Rotational levels of ⁶³Cu¹²⁷I up to J = 80

For the ¹Σ⁺ state of ⁶³Cu¹²⁷I, let ρ = r/(2.396 Å) > 0 be the scaled bond length and z = 1 − 1/ρ. At rotational quantum number J, in cm⁻¹,

H_J = 0.0698(−d²/dρ² + J(J + 1)/ρ²) + V, V = 221000z² − 264000z³ − 140000z⁴ − 547000z⁵ + 16000000z⁶.

The constant B = 0.0698 belongs to the reduced mass 42.069 u. V was fitted to CCSD(T)/def2-TZVPP energies from 2.19 to 2.69 Å (rms error 0.6 cm⁻¹ about its unrounded minimum) and made to keep a single well outside that range; the rounded numbers define H_J.

Bound the lowest eigenvalue E(J) for J ≤ 80, and the rotational constant B₀ = 0.0698⟨1/ρ²⟩ of the J = 0 state. All claims are about this model, not about experiment.

Bounds, including the coefficients of linear ones, the range of B₀'s percentage change and any figure marked "at least", are rounded outwards (lower ones down, upper ones up). Gaps and percentages come from the printed numbers.

By Sturm's theorem V ≥ 182940(z − 0.0002)² − 0.05 for all z < 1. The right side is Kratzer's potential, 182940/ρ² − 365806.8/ρ + 182866.8. Its 1/ρ² term joins the centrifugal one, leaving a Coulomb problem at any J. With g = 182940/0.0698 = 2620916.91 and n = ½ + √(g + (J + ½)²),

E(J) ≥ 182940·0.9998²·(1 − g/n²) − 0.05.

At J = 0, n = 1619.424691 and E ≥ 112.8; at J = 80, n = 1621.424784 and E ≥ 563.4. The curve 183000(z − 0.0004)² − 1, also under V and with its own g = 2621776.50, gives a lower bound β on the next level when n is raised by 1.

Trial functions ρ^p exp(−bρ) have rational moments. For J = 0 take p = 1777.9 and b = 1776, so that (3555.8 − k)⟨zᵏ⁺¹⟩ = (3.8 − 2k)⟨zᵏ⟩ + k⟨zᵏ⁻¹⟩ and ⟨z⟩ = 0.00107, ⟨z²⟩ = 0.000281851, ⟨z³⟩ = 5.856×10⁻⁷, ⟨z⁴⟩ = 2.38×10⁻⁷, ⟨z⁵⟩ = 3.78×10⁻¹⁰ and ⟨z⁶⟩ = 3.34×10⁻¹⁰. The kinetic energy is 0.0698·1776²/3554.8 = 61.9336 and ⟨V⟩ = 62.2891 − 0.1546 − 0.0333 − 0.0002 + 0.0053. The sum ε, rounded up below, is an upper bound, and with the variance σ² Temple's lower bound is ε − σ²/(β − ε).

J | Kratzer's bound | p | b | ε | σ² | β | Temple's bound
0 | 112.8 | 1777.9 | 1776 | 124.040 | 9.43 | 337.3 | 123.995
20 | 142.1 | 1778.1 | 1776 | 153.298 | 9.43 | 366.5 | 153.253
40 | 227.1 | 1776.8 | 1774 | 238.241 | 9.43 | 451.3 | 238.196
60 | 367.6 | 1773.95 | 1770 | 378.739 | 9.50 | 591.5 | 378.693
80 | 563.4 | 1775.54 | 1770 | 574.579 | 9.38 | 786.9 | 574.534

At J = 80 the gap between the bounds, relative to the rotational energy 450.5, is 2.5% with Kratzer's curve (100 ms) and 0.010% with Temple's (100 ms, given β). Mixing in the powers ρ^(p−2) to ρ^(p+2) gives [574.565608, 574.565620], or 2.7×10⁻⁶% (4 ms, given β, p and b), and with ρ^(p−4) to ρ^(p+4) the gap is 2.2×10⁻⁷% (6 ms). Those nine functions give 124.027275 ≤ E(0) ≤ 124.027276, 153.285025 ≤ E(20) ≤ 153.285026, 238.227664 ≤ E(40) ≤ 238.227665, 378.725916 ≤ E(60) ≤ 378.725917 and 574.565618 ≤ E(80) ≤ 574.565619.

H_J is linear in λ = J(J + 1), so E is a minimum of linear functions and concave in λ. It lies above the chord from λ = 0 to 6480, and below the line given by the J = 0 trial function, whose ⟨1/ρ²⟩ is 3552²/(3555.8·3554.8). For all 81 values of J at once,

124.027 + 0.0695275λ ≤ E(J) ≤ 124.04 + 0.0696705λ.

At J = 40 (λ = 1640) this reads 238.0521 ≤ E ≤ 238.29962. The chord loses 0.18 there, against 11 for Kratzer's curve.

B₀ is the slope at λ = 0, so it lies between the slopes of the chords on either side. The operator is just as well defined for the unphysical λ = ±¼. Thirteen functions give E ≥ 124.0098582673 at λ = −¼, E ≤ 124.0272759130 at 0 and E ≥ 124.0446935557 at ¼, so 0.069670570 ≤ B₀ ≤ 0.069670583. Zero-point motion thus changes the rotational constant of ⁶³Cu¹²⁷I by −0.1855% to −0.1854%. Dunham's first-order estimate, with ω = 2√(0.0698·221000) and a₁ = −264000/221000 − 2, is B + 3B²(1 + a₁)/ω = 0.069670870, too high by at least 2.8×10⁻⁷.

Concavity also makes the rigid rotor E(0) + B₀λ an upper bound. Its certified excess, beside the usual centrifugal estimate (0.0698²/221000)λ², is:

J | excess | estimate
20 | [0.0038884, 0.0038959] | 0.00388881
40 | [0.059344, 0.059369] | 0.0592934
60 | [0.295644, 0.295694] | 0.295312
80 | [0.926949, 0.927036] | 0.92570

At J = 80 the estimate is too low by at least 0.0012.

Gaps and ratios use the printed bounds unless stated. Intermediate decimals and uncertified values are each rounded from full precision.